# A lower bound for every wave function made of electron pairs in fixed orbitals: 4 electrons in 4 orbitals of ethynol with its C1–C2–O angle at 80°

Ethynol (C₂H₂O, SMILES C#CO, with its heavy atoms numbered from the left), with its C1–C2–O angle set to 80°. It lies in the xy plane. Bond lengths in Å: C1–C2 1.20. We keep 4 electrons in 4 localized RHF/def2-SVP orbitals, and freeze the other 18. Filled in the mean field: 1 = sp(C2), 2 = πz(C1–C2). Empty: 3 = p(C1), 4 = πz*(C1–C2). Only h_pp and the Coulomb and exchange integrals are kept, as no others matter below.

H = Σ h_pq E_pq + ½ Σ (pq|rs) (E_pq E_rs − δ_qr E_ps), where E_pq = a†_p↑ a_q↑ + a†_p↓ a_q↓. It is defined by these rounded integrals, in units of 5 millihartree, with h_pq = h_qp and (pq|rs) = (qp|rs) = (rs|pq). Any others are zero.
h11 = −350, h22 = −332, h33 = −261, h44 = −284
(11|11) = 122, (11|22) = 73, (11|33) = 65, (11|44) = 99, (22|22) = 102, (22|33) = 97, (22|44) = 92, (33|33) = 122, (33|44) = 84, (44|44) = 107
(12|12) = 3, (13|13) = 5, (14|14) = 12, (23|23) = 4, (24|24) = 22, (34|34) = 2

Proved bounds are rounded outwards, the gaps between them come from the printed numbers, and a number after “at most” is rounded up. Means, estimates and other approximate numbers below are rounded one at a time, so a list of them can miss its exact total in the last digit, and one that shows as zero may just be small.

Let E be the lowest energy of 4 electrons among states in which each of these orbitals is either empty or doubly occupied (seniority zero). They include perfect pairing, the antisymmetrized geminal power and pair coupled cluster in these orbitals, so a lower bound on E limits the expectation value of H in any of those wave functions.

## Pairs as hard-core bosons

Let b_p = a_p↓ a_p↑ and N_p = b_p†b_p, which is 0 or 1. The b of different orbitals commute, and b_p b_p† = 1 − N_p. On these states
H = Σ_p (2 h_pp + (pp|pp)) N_p + Σ_{p<q} (4 (pp|qq) − 2 K_pq) N_p N_q + Σ_{p<q} K_pq (b_p†b_q + b_q†b_p),
with K_pq = (pq|pq). Count departures from the mean-field state Φ by x_i = 1 − N_i for its filled orbitals and x_a = N_a for its empty ones. Then the first two sums are
D = −854 + 292 x1 + 276 x2 + 230 x3 + 235 x4 + 286 x1x2 − 250 x1x3 − 372 x1x4 − 380 x2x3 − 324 x2x4 + 332 x3x4

## A trial state

Moving a pair from i to a raises D by some Δ. If that were the only excitation, it would have the amplitude −t, with t = K/(Δ/2 + √(Δ²/4 + K²)), and would lower the energy by K t. These are the main ones.

| i → a | K | Δ | t | K t |
| --- | --- | --- | --- | --- |
| 1 → 3 | 5 | 272 | 0.018 | 0.09 |
| 1 → 4 | 12 | 155 | 0.077 | 0.92 |
| 2 → 3 | 4 | 126 | 0.032 | 0.13 |
| 2 → 4 | 22 | 187 | 0.116 | 2.55 |

Tuning the amplitudes numerically for the lowest energy gives
ψ = exp(−0.02 b3†b1 − 0.07 b4†b1 − 0.03 b3†b2 − 0.11 b4†b2) Φ.
Summing exactly over its 6 configurations gives ⟨x⟩ ≈ (0.005, 0.013, 0.001, 0.017). D has the mean −850.80 and the hops −6.78, both rounded up, so E ≤ −857.58.

## A nearly linear bound on D

The squares will need a positive multiple of each x, so first get rid of most of D's products. They are large, but they are nearly those of the square of the total charge. With y_i = −x_i and y_a = x_a, the sum Σ y is zero, so we may subtract (Σ λ_p y_p)(Σ y). That takes λ_p + λ_q from the coefficient of each y_p y_q, and λ_p from that of x_p, as x² = x. If every y_p y_q had the same coefficient, taking each λ to be half of it would remove them all. In general we tune the λ numerically for the best final bound, together with the bounds on the products that remain. That tuning allows the square of any combination of the b, or of the b†, and not only the simpler squares in the next section. Tuning the λ, with general squares and nothing rounded, reaches a lower bound of about −857.72 (computed, not proved). With
λ = (112, 174, 138, 194),
D = −854 + 180 x1 + 102 x2 + 92 x3 + 41 x4 − 66 x1x4 − 68 x2x3 + 44 x2x4
Keep each positive product k_ia x_i x_a whose filled and empty orbitals are joined by a hop, and drop the other positive products. Bound each negative one by its own x, using x_p (1 − x_q) ≥ 0:
−66 x1x4 ≥ −66 x1, −68 x2x3 ≥ −68 x3
That leaves
D ≥ −854 + 114 x1 + 102 x2 + 24 x3 + 41 x4 + 44 x2x4

## Squares that vanish to first order

To first order in its amplitudes, a state like ψ is annihilated by B_i = b_i† + Σ_a t_ia b_a† and by B_a = b_a + Σ_i t_ia b_i. Subtract Σ z_p B_p†B_p from H. Subtract the square of b_i†b_a + t_ia too, with the weight k_ia, which uses up a kept product and costs k_ia t_ia². That removes the hop between i and a exactly if t_ia = K_ia/(z_i + z_a + k_ia). The squares of the B also contain z_p x_p + r_p (1 − x_p), where r_p = Σ_q z_q t_pq², which we round up, and the r are what lowers the bound. A hop c between two filled or two empty orbitals becomes a square when |c| (x_p + x_q) is added, so that is taken from the x too. The z should be as large as all this allows. Subtracting μ Σ y trades the filled orbitals' coefficients against the empty ones'. The numerically tuned value μ = −39 leaves room for
z = (73.3, 61.9, 61.5, 79.7)
B1 = b1† + (5/134.8) b3† + (12/153) b4†
B2 = b2† + (4/123.4) b3† + (22/185.6) b4†
B3 = b3 + (5/134.8) b1 + (4/123.4) b2
B4 = b4 + (12/153) b1 + (22/185.6) b2

The squares' cross terms also change the hops between two filled or two empty orbitals, to c = K_pq − Σ_s z_s t_ps t_qs. The table below adds up their unrounded sizes for each orbital, and rounds up. The c are about
2.19 for 1–2, 1.55 for 3–4

| orbital | coefficient of x, with μ | z | r | sizes of its leftover hops | what is left |
| --- | --- | --- | --- | --- | --- |
| 1 | 75 | 73.3 | 0.575 | 2.19 | 0.085 |
| 2 | 63 | 61.9 | 1.185 | 2.19 | 0.095 |
| 3 | 63 | 61.5 | 0.166 | 1.55 | 0.116 |
| 4 | 80 | 79.7 | 1.321 | 1.55 | 0.071 |

No leftover is negative. The terms k t² add up to at most 0.619. Hence E ≥ −854 − 0.575 − 1.185 − 0.166 − 1.321 − 0.619 = −857.866.

The lower bound is at most 0.29 below the upper bound. Evaluating each nonnegative part in ψ shows where that slack lies.

| part | slack |
| --- | --- |
| the squares for the filled orbitals | 0.04 |
| the squares for the empty orbitals | 0.05 |
| the squares for the leftover hops | 0.12 |
| the squares of the b_i†b_a + t | 0.01 |
| the products that were dropped or bounded | 0.05 |
| the leftover terms in x, and rounding | 0.01 |
| rounding of the total and of the rows above | 0.01 |

## Putting the other hops to work

A hop K between two filled or two empty orbitals was paid for by the plain square of b_p + b_q or its adjoint, which doesn't vanish on ψ. Use the square of B_p + B_q instead. It pays for part of the main hops as well, and should win back up to about K Σ_s (t_ps + t_qs)².

| hop | K | estimated gain |
| --- | --- | --- |
| 1–2 | 3 | 0.13 |
| 3–4 | 2 | 0.07 |

Do this for 1–2 and 3–4. So subtract Σ Z_pq B_p†B_q, where the matrix Z has z on its diagonal and these K off it, and is positive definite. The amplitudes must now solve Σ_j Z_ij t_ja + Σ_b t_ib Z_ba + k_ia t_ia = K_ia, and r_p = Σ t_pq Z_qs t_sp. With μ = −39, take
z = (74.7, 63.3, 62.7, 80.8)
B1 = b1† + 0.0347 b3† + 0.0745 b4†
B2 = b2† + 0.0291 b3† + 0.1155 b4†
B3 = b3 + 0.0347 b1 + 0.0291 b2
B4 = b4 + 0.0745 b1 + 0.1155 b2

The squares' cross terms also change the hops between two filled or two empty orbitals, to c = K_pq − Z_pq − Σ t_ps Z_su t_uq. The table below adds up their unrounded sizes for each orbital, and rounds up. The c are about
−0.77 for 1–2, −0.42 for 3–4

| orbital | coefficient of x, with μ | z | r | sizes of its leftover hops | what is left |
| --- | --- | --- | --- | --- | --- |
| 1 | 75 | 74.7 | 0.535 | 0.78 | 0.055 |
| 2 | 63 | 63.3 | 1.145 | 0.78 | 0.065 |
| 3 | 63 | 62.7 | 0.15 | 0.43 | 0.02 |
| 4 | 80 | 80.8 | 1.311 | 0.43 | 0.081 |

No leftover is negative. Rounding the amplitudes leaves hops between filled and empty orbitals whose sizes add up to at most 0.014. The terms k t² add up to at most 0.587. Hence E ≥ −854 − 0.535 − 1.145 − 0.15 − 1.311 − 0.014 − 0.587 = −857.742.

The lower bound is at most 0.17 below the upper bound. Evaluating each nonnegative part in ψ shows where that slack lies.

| part | slack |
| --- | --- |
| the squares for the filled orbitals | 0.02 |
| the squares for the empty orbitals | 0.04 |
| the squares for the leftover hops | 0.01 |
| the squares of the b_i†b_a + t | 0.01 |
| the products that were dropped or bounded | 0.05 |
| the leftover terms in x, and rounding | 0.02 |
| rounding of the total and of the rows above | 0.02 |

## Result

So, rounding outwards, −857.75 ≤ E ≤ −857.58 is proved for this Hamiltonian. The window is 0.17 wide (about 0.85 millihartree), against the 3.58 by which the upper bound lies below the mean-field determinant. Diagonalizing in floating point gives E ≈ −857.60, which isn't part of the proof.

# The same method for 4 electrons in 4 orbitals of ethynol with its C1–C2–O angle at 100°

Ethynol (C₂H₂O, SMILES C#CO, with its heavy atoms numbered from the left), with its C1–C2–O angle set to 100°. It lies in the xy plane. Bond lengths in Å: C1–C2 1.20. We keep 4 electrons in 4 localized RHF/def2-SVP orbitals, and freeze the other 18. Filled in the mean field: 1 = p(C1) + sp(C2), 2 = πz(C1–C2). Empty: 3 = π*(C1–C2), 4 = πz*(C1–C2). Only h_pp and the Coulomb and exchange integrals are kept, as no others matter below.

H = Σ h_pq E_pq + ½ Σ (pq|rs) (E_pq E_rs − δ_qr E_ps), where E_pq = a†_p↑ a_q↑ + a†_p↓ a_q↓. It is defined by these rounded integrals, in units of 5 millihartree, with h_pq = h_qp and (pq|rs) = (qp|rs) = (rs|pq). Any others are zero.
h11 = −350, h22 = −341, h33 = −291, h44 = −279
(11|11) = 109, (11|22) = 79, (11|33) = 81, (11|44) = 95, (22|22) = 101, (22|33) = 94, (22|44) = 93, (33|33) = 111, (33|44) = 87, (44|44) = 106
(12|12) = 4, (13|13) = 19, (14|14) = 9, (23|23) = 4, (24|24) = 23, (34|34) = 3

Let E be the lowest energy of 4 electrons among states in which each of these orbitals is either empty or doubly occupied (seniority zero).

## Pairs as hard-core bosons

On these states
H = Σ_p (2 h_pp + (pp|pp)) N_p + Σ_{p<q} (4 (pp|qq) − 2 K_pq) N_p N_q + Σ_{p<q} K_pq (b_p†b_q + b_q†b_p),
with K_pq = (pq|pq). Count departures from the mean-field state Φ by x_i = 1 − N_i for its filled orbitals and x_a = N_a for its empty ones. Then the first two sums are
D = −864 + 283 x1 + 273 x2 + 183 x3 + 236 x4 + 308 x1x2 − 286 x1x3 − 362 x1x4 − 368 x2x3 − 326 x2x4 + 342 x3x4

## A trial state

| i → a | K | Δ | t | K t |
| --- | --- | --- | --- | --- |
| 1 → 3 | 19 | 180 | 0.104 | 1.98 |
| 1 → 4 | 9 | 157 | 0.057 | 0.51 |
| 2 → 3 | 4 | 88 | 0.045 | 0.18 |
| 2 → 4 | 23 | 183 | 0.124 | 2.85 |

Tuning the amplitudes numerically for the lowest energy gives
ψ = exp(−0.1 b3†b1 − 0.05 b4†b1 − 0.04 b3†b2 − 0.12 b4†b2) Φ.
Summing exactly over its 6 configurations gives ⟨x⟩ ≈ (0.012, 0.016, 0.011, 0.017). D has the mean −859.11 and the hops −10.25, both rounded up, so E ≤ −869.36.

## A nearly linear bound on D

With y_i = −x_i and y_a = x_a, the sum Σ y is zero, so we may subtract (Σ λ_p y_p)(Σ y). Tuning the λ, with general squares and nothing rounded, reaches a lower bound of about −870.65 (computed, not proved). With
λ = (141, 167, 161, 181),
D = −864 + 142 x1 + 106 x2 + 22 x3 + 55 x4 + 16 x1x3 − 40 x1x4 − 40 x2x3 + 22 x2x4
Keep each positive product k_ia x_i x_a whose filled and empty orbitals are joined by a hop, and drop the other positive products. Bound each negative one by its own x, using x_p (1 − x_q) ≥ 0:
−40 x1x4 ≥ −26 x1 − 14 x4, −40 x2x3 ≥ −14 x2 − 26 x3
That leaves
D ≥ −864 + 116 x1 + 92 x2 − 4 x3 + 41 x4 + 16 x1x3 + 22 x2x4

## Squares that vanish to first order

Subtract Σ z_p B_p†B_p from H. Subtract the square of b_i†b_a + t_ia too, with the weight k_ia, which uses up a kept product and costs k_ia t_ia². That removes the hop between i and a exactly if t_ia = K_ia/(z_i + z_a + k_ia). The numerically tuned value μ = −48 leaves room for
z = (66.3, 43.1, 43.4, 88)
B1 = b1† + (19/125.7) b3† + (9/154.3) b4†
B2 = b2† + (4/86.5) b3† + (23/153.1) b4†
B3 = b3 + (19/125.7) b1 + (4/86.5) b2
B4 = b4 + (9/154.3) b1 + (23/153.1) b2

The squares' cross terms also change the hops between two filled or two empty orbitals, to c = K_pq − Σ_s z_s t_ps t_qs. The table below adds up their unrounded sizes for each orbital, and rounds up. The c are about
2.93 for 1–2, 2.12 for 3–4

| orbital | coefficient of x, with μ | z | r | sizes of its leftover hops | what is left |
| --- | --- | --- | --- | --- | --- |
| 1 | 68 | 66.3 | 1.291 | 2.93 | 0.061 |
| 2 | 44 | 43.1 | 2.079 | 2.93 | 0.049 |
| 3 | 44 | 43.4 | 1.607 | 2.12 | 0.087 |
| 4 | 89 | 88 | 1.199 | 2.12 | 0.079 |

No leftover is negative. The terms k t² add up to at most 0.863. Hence E ≥ −864 − 1.291 − 2.079 − 1.607 − 1.199 − 0.863 = −871.039.

The lower bound is at most 1.68 below the upper bound.

| part | slack |
| --- | --- |
| the squares for the filled orbitals | 0.23 |
| the squares for the empty orbitals | 0.22 |
| the squares for the leftover hops | 0.24 |
| the squares of the b_i†b_a + t | 0.07 |
| the products that were dropped or bounded | 0.90 |
| the leftover terms in x, and rounding | 0.01 |
| rounding of the total and of the rows above | 0.01 |

## Putting the other hops to work

A hop K between two filled or two empty orbitals was paid for by the plain square of b_p + b_q or its adjoint, which doesn't vanish on ψ. Use the square of B_p + B_q instead.

| hop | K | estimated gain |
| --- | --- | --- |
| 1–2 | 4 | 0.33 |
| 3–4 | 3 | 0.25 |

Do this for 1–2 and 3–4. So subtract Σ Z_pq B_p†B_q, where the matrix Z has z on its diagonal and these K off it, and is positive definite. The amplitudes must now solve Σ_j Z_ij t_ja + Σ_b t_ib Z_ba + k_ia t_ia = K_ia, and r_p = Σ t_pq Z_qs t_sp. With μ = −48, take
z = (68.2, 44.9, 44.6, 89.3)
B1 = b1† + 0.1453 b3† + 0.0507 b4†
B2 = b2† + 0.0333 b3† + 0.1453 b4†
B3 = b3 + 0.1453 b1 + 0.0333 b2
B4 = b4 + 0.0507 b1 + 0.1453 b2

The squares' cross terms also change the hops between two filled or two empty orbitals, to c = K_pq − Z_pq − Σ t_ps Z_su t_uq. The table below adds up their unrounded sizes for each orbital, and rounds up. The c are about
−0.94 for 1–2, −0.81 for 3–4

| orbital | coefficient of x, with μ | z | r | sizes of its leftover hops | what is left |
| --- | --- | --- | --- | --- | --- |
| 1 | 68 | 68.2 | 1.216 | 0.95 | 0.066 |
| 2 | 44 | 44.9 | 1.964 | 0.95 | 0.114 |
| 3 | 44 | 44.6 | 1.529 | 0.82 | 0.109 |
| 4 | 89 | 89.3 | 1.183 | 0.82 | 0.063 |

No leftover is negative. Rounding the amplitudes leaves hops between filled and empty orbitals whose sizes add up to at most 0.007. The terms k t² add up to at most 0.803. Hence E ≥ −864 − 1.216 − 1.964 − 1.529 − 1.183 − 0.007 − 0.803 = −870.702.

The lower bound is at most 1.35 below the upper bound.

| part | slack |
| --- | --- |
| the squares for the filled orbitals | 0.18 |
| the squares for the empty orbitals | 0.17 |
| the squares for the leftover hops | 0.02 |
| the squares of the b_i†b_a + t | 0.06 |
| the products that were dropped or bounded | 0.90 |
| the leftover terms in x, and rounding | 0.02 |

## Testing a natural-orbital functional

Piris's functional PNOF7 prescribes the means of x_p x_q and b_p†b_q directly, without a wave function. Pair the orbitals as 1–3 and 2–4, and let φ_p = √(⟨x_p⟩(1 − ⟨x_p⟩)). The two orbitals of a pair are excited together, with ⟨b_i†b_a⟩ = −φ_i. Orbitals of different pairs are excited independently, and yet have ⟨b_p†b_q⟩ = −φ_p φ_q. With ⟨x⟩ = 0.014 and 0.018 for the pairs, which is near its minimum, and 0 for any other orbital, its energy is about −869.41. That is above the proved bound, so this test doesn't rule these means out.

## Result

So, rounding outwards, −870.71 ≤ E ≤ −869.36 is proved for this Hamiltonian. The window is 1.35 wide (about 6.8 millihartree), against the 5.36 by which the upper bound lies below the mean-field determinant. Diagonalizing in floating point gives E ≈ −869.38, which isn't part of the proof.

# The same method for two C–C π bonds of ethynol with its C1–C2–O angle at 180°

Ethynol (C₂H₂O, SMILES C#CO, with its heavy atoms numbered from the left), with its C1–C2–O angle set to 180°. It lies in the xy plane. Bond lengths in Å: C1–C2 1.20. We keep 4 electrons in 4 localized RHF/def2-SVP orbitals, and freeze the other 18. Filled in the mean field: 1 = π(C1–C2), 2 = πz(C1–C2). Empty: 3 = π*(C1–C2), 4 = πz*(C1–C2). Only h_pp and the Coulomb and exchange integrals are kept, as no others matter below.

H = Σ h_pq E_pq + ½ Σ (pq|rs) (E_pq E_rs − δ_qr E_ps), where E_pq = a†_p↑ a_q↑ + a†_p↓ a_q↓. It is defined by these rounded integrals, in units of 5 millihartree, with h_pq = h_qp and (pq|rs) = (qp|rs) = (rs|pq). Any others are zero.
h11 = −357, h22 = −356, h33 = −278, h44 = −275
(11|11) = 97, (11|22) = 89, (11|33) = 98, (11|44) = 90, (22|22) = 98, (22|33) = 90, (22|44) = 97, (33|33) = 103, (33|44) = 95, (44|44) = 103
(12|12) = 4, (13|13) = 27, (14|14) = 3, (23|23) = 3, (24|24) = 26, (34|34) = 4

Let E be the lowest energy of 4 electrons among states in which each of these orbitals is either empty or doubly occupied (seniority zero).

## Pairs as hard-core bosons

On these states
H = Σ_p (2 h_pp + (pp|pp)) N_p + Σ_{p<q} (4 (pp|qq) − 2 K_pq) N_p N_q + Σ_{p<q} K_pq (b_p†b_q + b_q†b_p),
with K_pq = (pq|pq). Count departures from the mean-field state Φ by x_i = 1 − N_i for its filled orbitals and x_a = N_a for its empty ones. Then the first two sums are
D = −883 + 269 x1 + 266 x2 + 239 x3 + 243 x4 + 348 x1x2 − 338 x1x3 − 354 x1x4 − 354 x2x3 − 336 x2x4 + 372 x3x4

## A trial state

| i → a | K | Δ | t | K t |
| --- | --- | --- | --- | --- |
| 1 → 3 | 27 | 170 | 0.155 | 4.19 |
| 1 → 4 | 3 | 158 | 0.019 | 0.06 |
| 2 → 3 | 3 | 151 | 0.020 | 0.06 |
| 2 → 4 | 26 | 173 | 0.147 | 3.82 |

Tuning the amplitudes numerically for the lowest energy gives
ψ = exp(−0.15 b3†b1 − 0.01 b4†b1 − 0.01 b3†b2 − 0.15 b4†b2) Φ.
Summing exactly over its 6 configurations gives ⟨x⟩ ≈ (0.022, 0.022, 0.022, 0.022). D has the mean −875.41 and the hops −15.62, both rounded up, so E ≤ −891.03.

## A nearly linear bound on D

With y_i = −x_i and y_a = x_a, the sum Σ y is zero, so we may subtract (Σ λ_p y_p)(Σ y). Tuning the λ, with general squares and nothing rounded, reaches a lower bound of about −891.07 (computed, not proved). With
λ = (169, 173, 181, 185),
D = −883 + 100 x1 + 93 x2 + 58 x3 + 58 x4 + 6 x1x2 + 12 x1x3 + 22 x2x4 + 6 x3x4
Keep each positive product k_ia x_i x_a whose filled and empty orbitals are joined by a hop, and drop the other positive products.
That leaves
D ≥ −883 + 100 x1 + 93 x2 + 58 x3 + 58 x4 + 12 x1x3 + 22 x2x4

## Squares that vanish to first order

Subtract Σ z_p B_p†B_p from H. Subtract the square of b_i†b_a + t_ia too, with the weight k_ia, which uses up a kept product and costs k_ia t_ia². That removes the hop between i and a exactly if t_ia = K_ia/(z_i + z_a + k_ia). The numerically tuned value μ = −17 leaves room for
z = (81.3, 74.1, 73.6, 73.2)
B1 = b1† + (27/166.9) b3† + (3/154.5) b4†
B2 = b2† + (3/147.7) b3† + (26/169.3) b4†
B3 = b3 + (27/166.9) b1 + (3/147.7) b2
B4 = b4 + (3/154.5) b1 + (26/169.3) b2

The squares' cross terms also change the hops between two filled or two empty orbitals, to c = K_pq − Σ_s z_s t_ps t_qs. The table below adds up their unrounded sizes for each orbital, and rounds up. The c are about
3.54 for 1–2, 3.51 for 3–4

| orbital | coefficient of x, with μ | z | r | sizes of its leftover hops | what is left |
| --- | --- | --- | --- | --- | --- |
| 1 | 83 | 81.3 | 1.954 | 3.54 | 0.114 |
| 2 | 76 | 74.1 | 1.757 | 3.54 | 0.117 |
| 3 | 75 | 73.6 | 2.159 | 3.52 | 0.039 |
| 4 | 75 | 73.2 | 1.779 | 3.52 | 0.059 |

No leftover is negative. The terms k t² add up to at most 0.833. Hence E ≥ −883 − 1.954 − 1.757 − 2.159 − 1.779 − 0.833 = −891.482.

The lower bound is at most 0.46 below the upper bound.

| part | slack |
| --- | --- |
| the squares for the filled orbitals | 0.03 |
| the squares for the empty orbitals | 0.03 |
| the squares for the leftover hops | 0.35 |
| the squares of the b_i†b_a + t | 0.02 |
| the products that were dropped or bounded | 0.01 |
| the leftover terms in x, and rounding | 0.01 |
| rounding of the total and of the rows above | 0.01 |

## Putting the other hops to work

A hop K between two filled or two empty orbitals was paid for by the plain square of b_p + b_q or its adjoint, which doesn't vanish on ψ. Use the square of B_p + B_q instead.

| hop | K | estimated gain |
| --- | --- | --- |
| 1–2 | 4 | 0.25 |
| 3–4 | 4 | 0.25 |

Do this for 1–2 and 3–4. So subtract Σ Z_pq B_p†B_q, where the matrix Z has z on its diagonal and these K off it, and is positive definite. The amplitudes must now solve Σ_j Z_ij t_ja + Σ_b t_ib Z_ba + k_ia t_ia = K_ia, and r_p = Σ t_pq Z_qs t_sp. With μ = −18, take
z = (83.5, 76.3, 77.6, 77.2)
B1 = b1† + 0.1555 b3† + 0.0111 b4†
B2 = b2† + 0.0116 b3† + 0.1476 b4†
B3 = b3 + 0.1555 b1 + 0.0116 b2
B4 = b4 + 0.0111 b1 + 0.1476 b2

The squares' cross terms also change the hops between two filled or two empty orbitals, to c = K_pq − Z_pq − Σ t_ps Z_su t_uq. The table below adds up their unrounded sizes for each orbital, and rounds up. The c are about
−0.36 for 1–2, −0.37 for 3–4

| orbital | coefficient of x, with μ | z | r | sizes of its leftover hops | what is left |
| --- | --- | --- | --- | --- | --- |
| 1 | 82 | 83.5 | 1.9 | 0.36 | 0.04 |
| 2 | 75 | 76.3 | 1.706 | 0.36 | 0.046 |
| 3 | 76 | 77.6 | 2.044 | 0.37 | 0.074 |
| 4 | 76 | 77.2 | 1.686 | 0.37 | 0.116 |

No leftover is negative. Rounding the amplitudes leaves hops between filled and empty orbitals whose sizes add up to at most 0.02. The terms k t² add up to at most 0.77. Hence E ≥ −883 − 1.9 − 1.706 − 2.044 − 1.686 − 0.02 − 0.77 = −891.126.

The lower bound is at most 0.10 below the upper bound.

| part | slack |
| --- | --- |
| the squares for the filled orbitals | 0.00 |
| the squares for the empty orbitals | 0.00 |
| the squares for the leftover hops | 0.03 |
| the squares of the b_i†b_a + t | 0.02 |
| the products that were dropped or bounded | 0.01 |
| the leftover terms in x, and rounding | 0.03 |
| rounding of the total and of the rows above | 0.01 |

## Testing a natural-orbital functional

Piris's functional PNOF7 prescribes the means of x_p x_q and b_p†b_q directly, without a wave function. Pair the orbitals as 1–3 and 2–4, and let φ_p = √(⟨x_p⟩(1 − ⟨x_p⟩)). With ⟨x⟩ = 0.027 and 0.025 for the pairs, which is near its minimum, and 0 for any other orbital, its energy is about −891.66. That is below the bound, so no paired state has these means, and some part of the proof must be negative for them.

| part | value for PNOF7 |
| --- | --- |
| the squares for the filled orbitals | −0.33 |
| the squares for the empty orbitals | −0.33 |
| the squares for the leftover hops | 0.07 |
| the squares of the b_i†b_a + t | 0.02 |
| the products that were dropped or bounded | 0.01 |
| the leftover terms in x, and rounding | 0.03 |

## Result

So, rounding outwards, −891.13 ≤ E ≤ −891.03 is proved for this Hamiltonian. The window is 0.10 wide (about 0.50 millihartree), against the 8.03 by which the upper bound lies below the mean-field determinant. Diagonalizing in floating point gives E ≈ −891.04, which isn't part of the proof.